Classical spins with Dzyaloshinskii–Moriya and pseudo-dipolar terms on the pyrochlore lattice, with J₁, D₁ and P₂

The infinite pyrochlore lattice has sites (0,0,0), (1,1,0), (1,0,1), (0,1,1), repeated with periods (2,2,0), (2,0,2) and (0,2,2), with metric R² = x² + y² + z². Each site has a classical unit vector S in three dimensions, and each pair of class 1 has the energy J₁ S·S′ + D₁ n·(S×S′) and each pair of class 2 has the energy P₂(n·S)(n·S′). For the separation (x, y, z) from S to S′, n is the shortest integer vector along it.

class | R² | example | pairs per site
1 | 2 | (0,0,0) to (1,1,0) | 3
2 | 6 | (0,0,0) to (2,−1,1) | 6

Bound the ground-state energy per site, E₀, for (J₁, D₁, P₂) = (6, 5, −1), (−4, 6, 1), (1, −3, −1) and (2, 4, 1).

Decimal bounds are rounded outwards (lower ones down, upper ones up). Gaps come from the printed bounds.

The Luttinger–Tisza method relaxes |S| = 1 on every site to ⟨|S|²⟩ = 1 on average. The energy is then a quadratic form in Fourier modes, so E₀ ≥ min λ(k), where λ is the lowest eigenvalue of Λ = ½ Σ M e^(ik·r), summed over the separations r from one sublattice to another, with M the matrix of a bond S·MS′. Here k·r = ux + vy + wz, and the sublattices are those of (0,0,0), (0,1,1), (1,0,1) and (1,1,0). The entries of Λ are too long to list.

Symmetric points of the zone, with some exact eigenvalues, are:
k₁ = (0°, 0°, 0°): −J₁ − 10P₂ (×3), 2P₂ − J₁ (×2), 8P₂ − J₁, and six more
k₂ = (90°, 0°, 0°): J₁ − 2D₁ − 4P₂, J₁ + 2D₁ − 4P₂, −J₁ (×2), and eight more
k₃ = (90°, 45°, 0°)
k₄ = (45°, 45°, 45°)

For (6, 5, −1), the largest singular value of M is √86 in class 1 and 6 in class 2, so term by term E₀ ≥ −3·√86 − 6·6 ≥ −63.83.
In floating point, λ = −14, −17.6603, −16.7691, −15.3533 at the symmetric points. The least found is −18.5609, at k = (64.9°, 64.9°, 0°). A grid of N steps along each reciprocal period misses at most B(2π/N)²/8, where B sums bounds on Λ's second derivatives in those phases. With B = 105/2, the grids N = 8, 64, 8192 (refined only where needed, in interval arithmetic) have the least λ = −18.5345, −18.5608, −18.5609, and so prove E₀ ≥ −22.6, −18.625, −18.5610, in 20 s. The eigenvector there would need |S|² = (1.48, 0.52, 0.52, 1.48) on the sublattices.
Noncoplanar spins, optimized in the 8-site cell with periods (2,0,2), (2,0,−2), (0,4,0) (directions not listed), have energies per site, coupling by coupling, of (−3.46448, −7.88612, −6.30965) and E ≤ −17.6602. So −18.5610 ≤ E₀ ≤ −17.6602. Relative to the size of the upper bound, the gaps were 261% (terms) and 5.1% (Luttinger–Tisza).

For (−4, 6, 1), the largest singular value of M is √88 in class 1 and 6 in class 2, so term by term E₀ ≥ −3·√88 − 6·6 ≥ −64.15.
Here λ = −6, −20, −21.0274, −18.8062 at the symmetric points. The least found is −21.0858, at k = (84.8°, 48.4°, 0°). With B = 51, the grids N = 8, 64, 8192 have the least λ = −21.0274, −21.0846, −21.0858, and so prove E₀ ≥ −25.0, −21.147, −21.0859, in 60 s. The eigenvector there would need |S|² = (0.75, 1.25, 1.25, 0.75) on the sublattices.
Noncoplanar spins, optimized in the 16-site cell with periods (4,0,0), (0,4,0), (2,2,4) (directions not listed), have energies (−3.827749, −12.045980, −4.779268) and E ≤ −20.6529. So −21.0859 ≤ E₀ ≤ −20.6529. The gaps were 211% (terms) and 2.1% (Luttinger–Tisza).

For (1, −3, −1), the largest singular value of M is √19 in class 1 and 6 in class 2, so term by term E₀ ≥ −3·√19 − 6·6 ≥ −49.08.
Here λ = −9.5498, −11.6904, −11.7932, −10.9871 at the symmetric points. The least found is −14.0011, at k = (52.5°, 52.5°, 0°). With B = 45, the grids N = 8, 64, 8192 have the least λ = −13.8510, −13.9986, −14.0011, and so prove E₀ ≥ −17.4, −14.053, −14.0012, in 30 s. The eigenvector there would need |S|² = (1.57, 0.43, 0.43, 1.57) on the sublattices.
Noncoplanar spins, optimized in the 12-site cell with periods (2,0,2), (0,4,0), (−2,2,4) (directions not listed), have energies (−0.1346, −4.4242, −7.9592) and E ≤ −12.5180. So −14.0012 ≤ E₀ ≤ −12.5180. The gaps were 292% (terms) and 12% (Luttinger–Tisza).

For (2, 4, 1), the largest singular value of M is 6 in class 1 and 6 in class 2, so term by term E₀ ≥ −3·6 − 6·6 = −54.
Here λ = −12, −10, −11.8932, −12.5498 at the symmetric points. The least found is −14.9942, at k = (40.8°, 0°, 0°). With B = 93/2, the grids N = 8, 64, 8192 have the least λ = −14.9559, −14.9902, −14.99415, and so prove E₀ ≥ −18.6, −15.047, −14.9942, in 20 s. The eigenvector there is elliptical, with axis ratio 0.85 on the first sublattice.
Noncoplanar spins, optimized in the 16-site cell with periods (2,2,0), (2,−2,0), (0,0,8) (directions not listed), have energies (−0.93399, −6.73739, −7.24687) and E ≤ −14.9182. So −14.9942 ≤ E₀ ≤ −14.9182. The gaps were 262% (terms) and 0.51% (Luttinger–Tisza).